The order of the low levels of BeLiH⁶⁺ (line with spacings R and 2R, R = 1 bohr)

Two electrons move in the continuum around fixed nuclei: H, Li and Be lie on a line in that order, with spacings R and 2R, where R = 1. In atomic units Ĥ = h₁ + h₂ + 1/r₁₂, with h = −∇²/2 − 1/r_H − 3/r_Li − 4/r_Be. Energies omit the nuclear repulsion, 3/1 + 12/2 + 4/3 ≈ 10.333. The point group is C∞v, of whose rotations about the z axis only multiples of 45° are used to sort the states. Levels are numbered 1¹Σ⁺, 2¹Σ⁺, … in each sector. How much of their order can be proved?

Bounds are rounded outwards (lower ones down, upper ones up). Gaps come from the printed numbers.

The states of h below −2.07 are counted by the eigenvalues above 1 of its Birman–Schwinger kernel. Expanding that in 1518 Sturmians, with a bound on the rest, shows that eigenvalue number 18 is at most 0.965, so there are only 17: 7×σ + 4×π + δ. Gaussian orbitals |i⟩ approximate those, and 4×σ + 2×π more allow for correlation. Bounds on their residuals prove h ≥ Σ eᵢ|i⟩⟨i| − 2.07(1 − P), where P projects on all 25. These are the main ones used below, with their radius about the centre of charge, their mean inverse distance from each kind of centre (which shows where they sit) and their e:

orbital | √⟨r²⟩ | ⟨1/r_H⟩ | ⟨1/r_Li⟩ | ⟨1/r_Be⟩ | e
1σ | 1.19 | 0.34 | 0.50 | 3.99 | −9.843
2σ | 1.04 | 1.00 | 3.00 | 0.51 | −7.508
3σ | 1.19 | 0.70 | 0.93 | 0.96 | −4.392
1π | 1.46 | 0.44 | 0.67 | 0.86 | −3.903
4σ | 2.0 | 1.22 | 1.06 | 0.48 | −3.578
5σ | 2.1 | 0.35 | 0.42 | 1.04 | −3.367
2π | 1.7 | 0.60 | 0.80 | 0.69 | −3.286

Without repulsion a configuration has its bare energy, the sum of its e. A state with an electron outside P is only known to lie above −9.843 − 2.07 = −11.913, a ceiling on every bound from these orbitals. Bazley's projection restores part of the repulsion: by Cauchy–Schwarz, 1/r₁₂ is at least the operator that is (Q r₁₂ Q)⁻¹ on a set Q of configurations and 0 elsewhere, so that replacement lowers every level. Here Q holds all 625 products, and the true Ĥ in the same space gives upper bounds (18 s). Each gap is relative to the level's distance below the one-electron ion at −9.841.

level | leading configuration (uncertified) | its bare energy | lower | upper | gap
1¹Σ⁺ | (1σ)² 96% | −9.843 − 9.843 = −19.686 | −17.582 | −17.338 | 3.3%
1³Σ⁺ | 1σ 2σ over 99% | −9.843 − 7.508 = −17.351 | −16.848 | −16.836 | 0.17%
2¹Σ⁺ | 1σ 2σ 97% | −9.843 − 7.508 = −17.351 | −16.839 | −16.822 | 0.24%
2³Σ⁺ | 1σ 3σ 91% | −9.843 − 4.392 = −14.235 | −13.520 | −13.501 | 0.52%
3¹Σ⁺ | 1σ 3σ 82% | −9.843 − 4.392 = −14.235 | −13.458 | −13.418 | 1.1%
4¹Σ⁺ | (2σ)² 97% | −7.508 − 7.508 = −15.016 | −13.433 | −13.262 | 5.0%
1³Π | 1σ 1π 85% | −9.843 − 3.903 = −13.746 | −13.070 | −13.053 | 0.53%
1¹Π | 1σ 1π 80% | −9.843 − 3.903 = −13.746 | −13.050 | −13.028 | 0.69%
3³Σ⁺ | 1σ 4σ 92% | −9.843 − 3.578 = −13.421 | −12.978 | −12.960 | 0.58%
5¹Σ⁺ | 1σ 4σ 82% | −9.843 − 3.578 = −13.421 | −12.946 | −12.909 | 1.2%
2³Π | 1σ 2π 83% | −9.843 − 3.286 = −13.129 | −12.476 | −12.438 | 1.5%
2¹Π | 1σ 2π 76% | −9.843 − 3.286 = −13.129 | −12.426 | −12.360 | 2.6%
4³Σ⁺ | 1σ 5σ 97% | −9.843 − 3.367 = −13.210 | −12.419 | −12.370 | 1.9%

The same calculation puts every other level at −12.345 or above, so exactly 5·1 + 2·2 + 4·3 + 2·6 = 33 states lie lower, counting each level's spin and spatial degeneracy. The proved order is 1¹Σ⁺ < {1³Σ⁺, 2¹Σ⁺} < 2³Σ⁺ < {3¹Σ⁺, 4¹Σ⁺} < 1³Π < 1¹Π < 3³Σ⁺ < 5¹Σ⁺ < 2³Π < {2¹Π, 4³Σ⁺}, with overlapping enclosures in braces. Repulsion puts 2³Σ⁺ below 4¹Σ⁺, although 1σ 3σ starts 0.781 above (2σ)².

Separate Temple–Lehmann bounds with correlated Gaussians narrow 1¹Σ⁺ to [−17.3546154, −17.3545153], 1³Σ⁺ to [−16.8374577, −16.8374364] and 1³Π to [−13.05762, −13.05607].

Where one configuration makes up at least half of both a triplet and a singlet of the same symmetry, the best of these enclosures test Hund's rule. The means are those of the pure configuration in each spin:

configuration | levels | ⟨r₁₂⟩ | ⟨1/r₁₂⟩ | singlet − triplet | lower level
1σ 2σ | 1³Σ⁺, 2¹Σ⁺ | 2.06, 2.06 | 0.508, 0.514 | [−0.0015636, 0.0154577] | undecided
1σ 3σ | 2³Σ⁺, 3¹Σ⁺ | 1.56, 1.51 | 0.803, 0.954 | [0.043, 0.102] | triplet
1σ 1π | 1³Π, 1¹Π | 1.54, 1.49 | 0.798, 0.894 | [0.00607, 0.02962] | triplet
1σ 4σ | 3³Σ⁺, 5¹Σ⁺ | 2.70, 2.69 | 0.437, 0.468 | [0.014, 0.069] | triplet
1σ 2π | 2³Π, 2¹Π | 2.01, 1.98 | 0.642, 0.711 | [0.012, 0.116] | triplet